Rotational levels of ²⁴Mg¹²⁷I up to J = 80

For the ²Σ⁺ state of ²⁴Mg¹²⁷I, with electron spin ignored, let ρ = r/(2.608 Å) > 0 be the scaled bond length and z = 1 − 1/ρ. At rotational quantum number J, in cm⁻¹,

H_J = 0.1229(−d²/dρ² + J(J + 1)/ρ²) + V, V = 181200z² − 217000z³ − 230000z⁴ − 396000z⁵ + 9200000z⁶.

The constant B = 0.1229 belongs to the reduced mass 20.172 u. V was fitted to B3LYP/def2-TZVPP energies from 2.34 to 3.02 Å (rms error 1 cm⁻¹ about its unrounded minimum) and made to keep a single well outside that range; the rounded numbers define H_J.

Bound the lowest eigenvalue E(J) for J ≤ 80, and the rotational constant B₀ = 0.1229⟨1/ρ²⟩ of the J = 0 state. All claims are about this model, not about experiment.

Bounds, including the coefficients of linear ones, the range of B₀'s percentage change and any figure marked "at least", are rounded outwards (lower ones down, upper ones up). Gaps and percentages come from the printed numbers.

By Sturm's theorem V ≥ 139990(z − 0.0003)² − 0.06 for all z < 1. The right side is Kratzer's potential, 139990/ρ² − 279896/ρ + 139906. Its 1/ρ² term joins the centrifugal one, leaving a Coulomb problem at any J. With g = 139990/0.1229 = 1139056.14 and n = ½ + √(g + (J + ½)²),

E(J) ≥ 139990·0.9997²·(1 − g/n²) − 0.06.

At J = 0, n = 1067.765849 and E ≥ 130.9; at J = 80, n = 1070.797339 and E ≥ 921.2. The curve 139000z², also under V and with its own g = 1131000.81, gives a lower bound β on the next level when n is raised by 1.

Trial functions ρ^p exp(−bρ) have rational moments. For J = 0 take p = 1211.9 and b = 1210, so that (2423.8 − k)⟨zᵏ⁺¹⟩ = (3.8 − 2k)⟨zᵏ⟩ + k⟨zᵏ⁻¹⟩ and ⟨z⟩ = 0.00157, ⟨z²⟩ = 0.000413910, ⟨z³⟩ = 1.261×10⁻⁶, ⟨z⁴⟩ = 5.118×10⁻⁷, ⟨z⁵⟩ = 1.20×10⁻⁹ and ⟨z⁶⟩ = 1.05×10⁻⁹. The kinetic energy is 0.1229·1210²/2422.8 = 74.2686 and ⟨V⟩ = 75.0006 − 0.2735 − 0.1177 − 0.0005 + 0.0097. The sum ε, rounded up below, is an upper bound, and with the variance σ² Temple's lower bound is ε − σ²/(β − ε).

J | Kratzer's bound | p | b | ε | σ² | β | Temple's bound
0 | 130.9 | 1211.9 | 1210 | 148.888 | 20.1 | 391.3 | 148.804
20 | 182.4 | 1212.25 | 1210 | 200.350 | 20.1 | 442.6 | 200.266
40 | 331.8 | 1210.25 | 1207 | 349.669 | 20.2 | 591.7 | 349.585
60 | 578.4 | 1207.9 | 1203 | 596.355 | 20.4 | 837.7 | 596.270
80 | 921.2 | 1205.2 | 1198 | 939.595 | 20.5 | 1179.8 | 939.508

At J = 80 the gap between the bounds, relative to the rotational energy 790.7, is 2.3% with Kratzer's curve (300 ms) and 0.011% with Temple's (80 ms, given β). Mixing in the powers ρ^(p−2) to ρ^(p+2) gives [939.570886, 939.570919], or 4.2×10⁻⁶% (4 ms, given β, p and b), and with ρ^(p−4) to ρ^(p+4) the gap is 1.3×10⁻⁷% (8 ms). Those nine functions give 148.864543 ≤ E(0) ≤ 148.864544, 200.327063 ≤ E(20) ≤ 200.327064, 349.646089 ≤ E(40) ≤ 349.646090, 596.331537 ≤ E(60) ≤ 596.331538 and 939.570913 ≤ E(80) ≤ 939.570914.

H_J is linear in λ = J(J + 1), so E is a minimum of linear functions and concave in λ. It lies above the chord from λ = 0 to 6480, and below the line given by the J = 0 trial function, whose ⟨1/ρ²⟩ is 2420²/(2423.8·2422.8). For all 81 values of J at once,

148.864 + 0.122022λ ≤ E(J) ≤ 148.888 + 0.122566λ.

At J = 40 (λ = 1640) this reads 348.98008 ≤ E ≤ 349.89624. The chord loses 0.67 there, against 18 for Kratzer's curve.

B₀ is the slope at λ = 0, so it lies between the slopes of the chords on either side. The operator is just as well defined for the unphysical λ = ±¼. Thirteen functions give E ≥ 148.8339020457 at λ = −¼, E ≤ 148.8645432832 at 0 and E ≥ 148.8951845100 at ¼, so 0.122564907 ≤ B₀ ≤ 0.122564950. Zero-point motion thus changes the rotational constant of ²⁴Mg¹²⁷I by −0.2727% to −0.2726%. Dunham's first-order estimate, with ω = 2√(0.1229·181200) and a₁ = −217000/181200 − 2, is B + 3B²(1 + a₁)/ω = 0.12256636, too high by at least 1.4×10⁻⁶.

Concavity also makes the rigid rotor E(0) + B₀λ an upper bound. Its certified excess, beside the usual centrifugal estimate (0.1229²/181200)λ², is:

J | excess | estimate
20 | [0.014739, 0.014760] | 0.0147043
40 | [0.224900, 0.224973] | 0.224199
60 | [1.12056, 1.12073] | 1.11663
80 | [3.51422, 3.51451] | 3.5002

At J = 80 the estimate is too low by at least 0.013.

Gaps and ratios use the printed bounds unless stated. Intermediate decimals and uncertified values are each rounded from full precision.